Second-order bounds on the dipole moment μ_z of [CH₂CHCHCHCHCHO]⁻

C₆H₇O⁻ is the planar all-trans zigzag CH₂–CH–CH–CH–CH–CH–O, numbered 1 to 7 in that order. Its chain bonds lie in the yz plane at ±30° to +y, with the even atoms towards +z, and all its angles are 120°. It has C1–C2 = 1.37, C2–C3 = 1.44, C3–C4 = 1.40, C4–C5 = 1.42, C5–C6 = 1.42, C6–O7 = 1.25 and C–H = 1.09 Å. Ĥ is the Coulomb Hamiltonian of 8 π electrons (44 more are frozen) in 7 orbitals: π₁² π₂² π₃² π₄² of Hartree–Fock (RHF) in cc-pVDZ, and the 3 virtual π combinations closest to the STO-3G space. Its rounded integrals define a finite-basis problem, not the continuum one. Energies are in Eh, with totals counted from E(RHF) = −306.109 Eh. The Fock levels are π₁ −0.332 (43% on O7), π₂ −0.282 (28% each on C2 and C3), π₃ −0.192 (28% on C1), π₄ −0.055 (32% each on C3 and C5), π₅ 0.365 (31% on C4), π₆ 0.497 (29% on C2) and π₇ 0.585 (26% on C4). Percentages are uncertified weights of orbitals on atoms and, below, of vectors in excitations i → a of the RHF determinant (only the largest are listed).

ψ is the lowest of 490 ¹A′ states (in Cs), and A is the dipole moment μ_z, Σqz over all charges q, about the centre of nuclear charge (in D). Operators are projected on these states. Enclose ⟨A⟩ in ψ with a width quadratic in the error of the trial states φ: Ritz vectors in the Hartree–Fock determinant's Krylov spaces. A sharp floor under the second level may be used. Bounds are rounded outwards. Widths are taken from the printed bounds; other table entries, intermediate steps and diagnostics use unrounded values.

As exceptions, shares of the width and ratios quoted in the text come from the printed numbers. The bound s on the sine of φ's angle to ψ is rounded up.

The one-electron matrix of A has the rounded eigenvalues −1.98, −1.89, −1.79, 1.1, 1.3, 1.49, 1.63, and the frozen electrons add −0.43. Filling the unrounded ones from either end with 4 pairs gives A₋ = −9.6 ≤ A ≤ A₊ = 10.7. The second ¹A′ level (81% π₄ → π₅), rounded down, is β = 0.162. A verified Cholesky factorization of Ĥ − β plus a rank-one term proves that only ψ lies below it (this step needs the whole matrix, and is not timed below). Let E and a be the means in φ, r = (Ĥ − E)φ, σ = ‖r‖ and f = (A − a)φ. By Temple and Eckart, the sine of φ's angle to ψ is at most s = σ/√(σ² + (β − E)²).

For x ⊥ φ, subtracting [Ĥ, |x⟩⟨φ| − |φ⟩⟨x|] from A leaves ⟨A⟩ unchanged since ψ is an eigenstate (the hypervirial theorem). In φ, the mean becomes a′ = a − 2⟨r, x⟩ and the spread ρ = ‖f − Kx‖, where K is Ĥ − E projected off φ. Splitting ψ along and across φ then puts ⟨A⟩ between a′ ∓ 2sρ + s²(A∓ − a′ ∓ 2σ‖x‖), and solving Kx ≈ f removes the term linear in s.

Krylov 6 has E = −0.0596 and σ = 0.008449, so s = 0.008449/√(0.008449² + 0.2216²) < 0.0382. It has a = 1.7685, ‖f‖ = 3.571 and ⟨r, f⟩ = 0.000573. On f, K has mean 0.53003 and root mean square 0.54667, so the best multiple is x = (0.53003/0.54667²) f = 1.77 f, with ρ = 3.571×√(1 − (0.53003/0.54667)²) ≈ 0.874. With x minimizing ρ among m vectors f, Kf, …:
m | ms | ρ | ‖x‖ | a′ | 2sρ | lower | upper
0 | – | 3.57 | 0 | 1.7685 | 0.272 | 1.47 | 2.06
1 | 2 | 0.874 | 6.33 | 1.7665 | 0.0666 | 1.68 | 1.85
2 | 9 | 0.425 | 7.03 | 1.7592 | 0.0324 | 1.710 | 1.805
4 | 16 | 0.153 | 7.42 | 1.7542 | 0.0116 | 1.725 | 1.780
8 | 24 | 0.0272 | 7.54 | 1.7517 | 0.00207 | 1.732 | 1.767
16 | 34 | 0.000384 | 7.55 | 1.7515 | 2.93×10⁻⁵ | 1.734 | 1.765

At m = 8 the bounds are 1.7517 − 0.00207 − 0.00145×(11.35 + 0.13) and 1.7517 + 0.00207 + 0.00145×(8.95 + 0.13). The two terms in ρ are then 12% of the width, against 92% at m = 0. The last x is 27% π₃ → π₅, 14% π₂ → π₆ and 11% π₁ → π₇, and its largest contributions to a′ − a are −0.013 (π₄ → π₅), −0.012 (π₃ → π₅) and 0.0042 (π₁ → π₇).

Diagonalization gives 1.75114, from which these errors are counted. Each row uses the first m within 15% of its best width (before clipping to A's range), and the last column divides its width by 0.482, the distance from RHF's 2.233 to the uncertified true 1.751 (A₋ or A₊ marks a bound no better than that):
φ | dimension | σ | s | error of a | of the last a′ | width at m = 0 | m used | lower | upper | relative width
RHF | 1 | 0.226 | 0.813 | 0.48 | −0.041 | 20 | 2 | A₋ | A₊ | 42
Krylov 2 | 2 | 0.0808 | 0.352 | 0.39 | −0.0019 | 7.7 | 4 | 0.0 | 3.2 | 6.6
Krylov 4 | 4 | 0.0223 | 0.101 | 0.13 | 0.0014 | 1.7 | 8 | 1.62 | 1.86 | 0.50
Krylov 6 | 6 | 0.00845 | 0.0382 | 0.017 | 0.00035 | 0.59 | 8 | 1.732 | 1.767 | 0.073
Krylov 8 | 8 | 0.00297 | 0.0135 | −0.0039 | 3.6×10⁻⁵ | 0.21 | 16 | 1.7491 | 1.7529 | 0.0079
Krylov 12 | 12 | 0.000602 | 0.00272 | 0.00089 | 1.2×10⁻⁶ | 0.040 | 16 | 1.75105 | 1.75122 | 0.00035

From Krylov 2 to Krylov 12, s falls 130-fold, the plain width 190-fold and the corrected one 19000-fold. The RHF value, 2.232555, is first excluded by Krylov 4, and Krylov 12 proves that correlation in this space lowers ⟨A⟩ by 0.48133 to 0.48151 D. ⟨A⟩ is positive, as Krylov 4 is the first to prove. Of the uncertified shift, −0.482, changes of occupation (chiefly π₂ −0.034, π₃ −0.046, π₄ −0.043, π₅ +0.070 and π₆ +0.046) supply −0.139. The other −0.343 is off-diagonal, A_pq times the density matrix, with its largest terms from π₃–π₅ (2×1.27×(−0.0497) ≈ −0.13), π₂–π₆ (2×1.27×(−0.0210) ≈ −0.053) and π₁–π₇ (2×1.33×(−0.0175) ≈ −0.047).

Changing C1–C2 from 1.37 Å, with new orbitals, Krylov 12 gives:
C1–C2 | RHF | range | s | m | ρ | a′ | lower | upper
1.20 Å | 2.15 | [−9.5, 10.4] | 0.0022 | 16 | 0.00018 | 1.738452 | 1.738399 | 1.738494
1.50 Å | 2.34 | [−10, 10.8] | 0.0037 | 16 | 0.00041 | 1.77648 | 1.77632 | 1.77662
1.60 Å | 2.45 | [−10.3, 10.9] | 0.0050 | 16 | 0.00058 | 1.80659 | 1.80629 | 1.80682

So ⟨A⟩ rises at each step from 1.20 Å to 1.60 Å.